Rydberg blockade on a 25-site patch of the square lattice, at detuning Δ = 6

25 atoms sit on a square grid of spacing 1 (dots are empty):
  .  .  .  1  2  .  .
  .  .  .  3  4  .  .
  5  6  7  8  9  .  .
 10 11 12 13 14 15 16
  .  . 17 18 19 20 21
  .  . 22 23  .  .  .
  .  . 24 25  .  .  .
A radius of 2.1 blockades 86 pairs. No such pair may be doubly excited. In units of half the Rabi frequency, H = −Σ σˣᵢ − Δk on the allowed configurations, where k counts excited atoms and Δ = 6. Bound the lowest energy E₀.

Bounds, including those on Hψ/ψ, ⟨k⟩ and the cliques' levels, are rounded outwards (lower ones down, upper ones up). Widths come from the printed bounds.

Keeping the blockade only inside the cliques {1,2,3,4}, {5,6,10,11}, {7,17}, {8,12,13,14,18}, {9,19}, {15,16,20,21}, {22,23,24,25} enlarges the space, which can only lower the energy. Each clique is then a superatom whose drive grows as √size, with lowest level −(6 + √(36 + 4×5))/2 > −6.742, −(6 + √(36 + 4×4))/2 > −6.606 and −(6 + √(36 + 4×2))/2 > −6.317, so E₀ ≥ −6.742 − 4×6.606 − 2×6.317 = −45.8.

Off-diagonal elements are ≤ 0, so E₀ ≥ min Hψ/ψ for any ψ > 0 (Barta). The N(k) configurations with k excitations leave at most F(k) atoms free to be excited. Take ψ = 1.59ᵏ. Then Hψ/ψ (last column) is lowest for an excited set that leaves the most free:
k | N | such a set | its free atoms | F | −k/1.59 − 6k − 1.59F ≥
0 | 1 | {} | {1…25} | 25 | −39.75
1 | 25 | {1} | {5,6,7,9…25} | 20 | −38.43
2 | 214 | {1,5} | {9,12…25} | 15 | −37.11
3 | 798 | {1,7,10} | {14,15,16,18…25} | 11 | −37.38
4 | 1284 | {1,5,9,16} | {12,17,18,22,23,24,25} | 7 | −37.65
5 | 697 | {1,7,10,14,21} | {22,23,24,25} | 4 | −39.51
6 | 86 | {1,5,9,12,16,23} | {} | 0 | −39.78
So this ψ gives E₀ ≥ −39.78. From above, ψ = 7.5ᵏ weights the rows by N×56.25ᵏ, mostly k = 5 (12.5%) and k = 6 (87.0%). The unrounded weights give ⟨k⟩ ≥ 5.866, so E₀ ≤ −(6 + 2/7.5)⟨k⟩ ≤ −36.76.

Now let ψ be any function of k. Barta gives E₀ ≥ −39.5 if every ratio r(k) = ψ(k+1)/ψ(k) has F(k)r(k) ≤ 39.5 − 6k − k/r(k−1). Rounding each down:
  r(0) = 39.5/25 → 1.58
  r(1) = (39.5 − 6 − 1/1.58)/20 → 1.643
  r(2) = (39.5 − 12 − 2/1.643)/15 → 1.752
  r(3) = (39.5 − 18 − 3/1.752)/11 → 1.798
  r(4) = (39.5 − 24 − 4/1.798)/7 → 1.896
  r(5) = (39.5 − 30 − 5/1.896)/4 → 1.715
and finally 39.5 − 36 − 6/1.715 ≈ 0.0015 ≥ 0. This is a tridiagonal eigenproblem with squared off-diagonals (k+1)F(k) = 25, 40, 45, 44, 35, 24. Rayleigh's upper bound replaces F(k) by its mean (k+1)N(k+1)/N(k), giving 25, 2²×214/25 ≈ 34.2, 3²×798/214 ≈ 33.6, 4²×1284/798 ≈ 25.7, 5²×697/1284 ≈ 13.6, 6²×86/697 ≈ 4.44.

Barta's and Rayleigh's bounds, each optimized separately, with parameters counted after symmetry and widths relative to the 1.721 that driving provably gains below −36:
  ψ(k), from the two tridiagonal eigenvalues (6 parameters): [−39.4980, −36.7939], 157%
  a factor per excited atom (7 parameters): [−39.6450, −37.3779], 132%
  × a function of k (12 parameters): [−39.1861, −37.3839], 105%
  × a factor per free atom (19 parameters, 0.2 s): [−37.9973, −37.6527], 20%
  × pair factors at distance 2 in the blockade graph (45 parameters, 0.4 s): [−37.9185, −37.6699], 14%
  eigenvector (all 3105 configurations): [−37.7211, −37.7210]

Eigenvectors also give E₀ ≥ −36.2899 at Δ = 5.75 and −39.1572 at 6.25. By concavity in Δ, the ground state's ⟨k⟩ lies between 4(37.721 − 36.2899) = 5.7244 and 4(39.1572 − 37.721) = 5.7448. So a measurement finds one of the 86 maximum independent sets with probability ≥ ⟨k⟩ − 5 ≥ 0.7244 (numerically 0.76).